Weighted cluster bounds for the infinite-U Hubbard model on the strained honeycomb lattice at n = 5/6

Spin-½ electrons move on an infinite two-dimensional lattice with sites A and B in each cell, and the operators c are projected so that no site is doubly occupied. Each cell's bonds, with the far end's cell offset in brackets, are of two types:
  α (zigzag chains): B–A(1,0), B–A(0,1), with t = 1
  β (between chains): A–B, with t = 2
Each site has three bonds.

  H = −Σ_bonds t T_ij,

with T_ij = Σ_σ (c†_iσ c_jσ + h.c.) and n_i = n_i↑ + n_i↓. There are n = 5/6 electrons per site, or 5/3 per cell, and e is the ground-state energy per site. How well do clusters of 2 to 10 sites bound e from below?

Bounds are rounded outwards (lower ones down, upper ones up), and a tiny safety margin can shift even round values. Unless stated otherwise, gaps and percentages come from the printed numbers.

Single bonds. Sharing each site's terms equally among its bonds writes H − μ Σ n_i, with μ = 3, as a sum of two-site operators h.
  α, 2 per cell: h = −T_12 − (n_1 + n_2). With N = 0 to 2 electrons the lowest levels are 0, −2 and −2.
  β, 1 per cell: h = −2 T_12 − (n_1 + n_2). The levels are 0, −3 and −2.
A cell has ⟨Σ n_i⟩ = 5/3, so e ≥ [2 × (−2) − 3 + 3 × 5/3]/2 = −1.0000.

Upper bounds come from trial states. Uncorrelated sites, filled at random, have energy 0. A Fermi sea with one fixed spin direction on each site (a net spin of 0.42 per site) gives e ≤ −0.5530. Separate strips holding 8/9 of the bonds, in matrix-product states of bond dimension 50, give e ≤ −0.5394. A gap is the distance from a lower bound to −0.5530, relative to the energy 0.5530 gained over the uncorrelated sites.

Anderson's clusters. Averaging a ground state over the lattice's symmetries keeps its energy and gives equivalent terms equal means. All sites are equivalent. So if a cluster operator h has the same total coefficient, for each type of term, as one cell of H − μ Σ n_i, then 2e − (5/3)μ = ⟨h⟩, which is at least the lowest level λ of h over all sectors of particle number and Sᶻ. Each bound has its own best μ, and a cluster's means refer to a mixture of the lowest states of h with the right density. The table gives the lower bound on e when each total is shared equally, and when the shares are optimized. Sites are named by position, so B10 is site B of cell (1,0).
row | sites | shape | bonds | largest sector | equal weights | optimized | gap | seconds
(a) | A00 B00 A01 | path | 1α 1β | 6 | −0.7072 | −0.6667 | 21% | <0.1
(b) | A00 B00 A01 B01 | path | 1α 2β | 12 | −0.8048 | −0.6667 | 21% | <0.1
(c) | A00 B00 A01 A10 | star | 2α 1β | 12 | −0.8165 | −0.6667 | 21% | <0.1
(d) | A01 B01 A10 B10 A11 | path | 2α 2β | 30 | −0.7217 | −0.6667 | 21% | <0.1
(e) | A00 B00 A01 B01 A10 | tree | 2α 2β | 30 | −0.7699 | −0.6667 | 21% | <0.1
(f) | B00 A01 B01 A10 B10 A11 | 6-ring | 4α 2β | 90 | −0.6831 | −0.6667 | 21% | <0.1
(g) | A01 B01 A02 B10 A11 B11 | tree | 3α 2β | 90 | −0.7903 | −0.6667 | 21% | 0.1
(h) | A00 B00 A01 B01 A10 B10 A11 | 6-ring, one dangling site | 4α 3β | 210 | −0.6696 | −0.6460 | 17% | 0.2
(i) | A01 B01 A02 B02 B10 A11 B11 | tree | 3α 3β | 210 | −0.7537 | −0.6486 | 17% | 0.4
(j) | A00 B00 A01 B01 A10 B10 A11 B11 | 6-ring, two dangling sites | 4α 4β | 560 | −0.6843 | −0.6351 | 15% | 0.3
(k) | A01 B01 A02 A10 B10 A11 B11 A20 | tree | 4α 3β | 560 | −0.7380 | −0.6401 | 16% | 0.5
(l) | A01 B01 A02 B02 A10 B10 A11 B11 A12 | 6-ring, three dangling sites | 5α 4β | 1680 | −0.6714 | −0.6301 | 14% | 2
(m) | A00 B00 A01 B01 A02 A10 B10 A11 B11 | 6-ring, three dangling sites | 5α 4β | 1680 | −0.6887 | −0.6281 | 14% | 2
(n) | B00 A01 B01 A02 B02 A10 B10 A11 B11 A12 | two 6-rings | 7α 4β | 4200 | −0.6466 | −0.6238 | 13% | 6
(o) | A01 B01 A02 B02 B10 A11 B11 A12 B12 A21 | 6-ring, four dangling sites | 6α 4β | 4200 | −0.7043 | −0.6230 | 13% | 8
With equal weights (b), (c), (d), (e), (g), (i), (j), (k), (l), (m) and (o) each lose to some smaller cluster. Optimized, (h) with 7 sites beats every equal-weight row. At equal size, optimized (o) beats (n) despite having fewer bonds.

Number the sites as listed, from 1. Row (a) has bonds α 23, β 12. Its optimized weights, at μ = 4, round to
  h = −2 T_23 − 2 T_12 − 2 n_1 − 4 n_2 − 2 n_3.
With 0, 1, 2, … electrons the lowest levels are about 0.00, −6.00, −8.000, −8.000. The proved minimum gives e ≥ [−8.0001 + 4 × 5/3]/2 ≥ −0.6668. Keeping more decimals of the minimum gives −0.6667.

Row (m) has bonds α 23 26 45 48 78, β 12 34 67 89. In its certificate, at μ = 3.25, h is the sum over rows of the coefficient times the average of the operators.
operators | equal share | mean at equal shares (uncertified) | optimized coefficient, rounded
T_ij on α bonds, total −2:
  T_23 | 1/5 | 0.39 | −0.48
  T_26 | 1/5 | 0.39 | −0.38
  T_45 | 1/5 | 0.22 | −0.21
  T_48 | 1/5 | 0.46 | −0.52
  T_78 | 1/5 | 0.38 | −0.41
T_ij on β bonds, total −2:
  T_12 | 1/4 | 0.28 | −0.29
  T_34 | 1/4 | 0.40 | −0.81
  T_67 | 1/4 | 0.33 | −0.56
  T_89 | 1/4 | 0.28 | −0.34
n_i, total −6.5:
  n_1 | 1/9 | 0.92 | −0.2
  n_2 | 1/9 | 0.75 | −0.94
  n_3 | 1/9 | 0.81 | −1.09
  n_4 | 1/9 | 0.75 | −1.3
  n_5 | 1/9 | 0.95 | −0.12
  n_6 | 1/9 | 0.82 | −0.77
  n_7 | 1/9 | 0.83 | −0.8
  n_8 | 1/9 | 0.74 | −1.04
  n_9 | 1/9 | 0.92 | −0.24
The levels are about 0.00, −2.27, −3.94, −5.21, −6.02, −6.37, −6.58, −6.673, −6.673, −6.50. The proved minimum gives e ≥ [−6.6730 + 3.25 × 5/3]/2 ≥ −0.6282. A separate certificate, not shown, has less rounded coefficients, and its own minimum over all particle numbers gives −0.6281. Equal weights let ⟨T_48⟩ exceed ⟨T_45⟩ by 0.24, and the optimum brings both to about 0.31.

Reweighting (m) gains 0.0606, or 45% of its gap at equal weights. By the unrounded bounds of separate runs, reweighting only n_i gives 94% of that gain and only T_ij gives 38%.

The gap 0.0751 of (m) splits among the terms of H by the difference of their uncertified means:
term | coefficient per site | mean in the bound | in the best trial state | part of the gap
T_ij on α bonds | −1 | 0.306 | 0.244 | 0.062
T_ij on β bonds | −1 | 0.322 | 0.309 | 0.013

Result: −0.6230 ≤ e ≤ −0.5530, a gap of 13%. The lower bound comes from row (o), by a separate certificate that is not shown.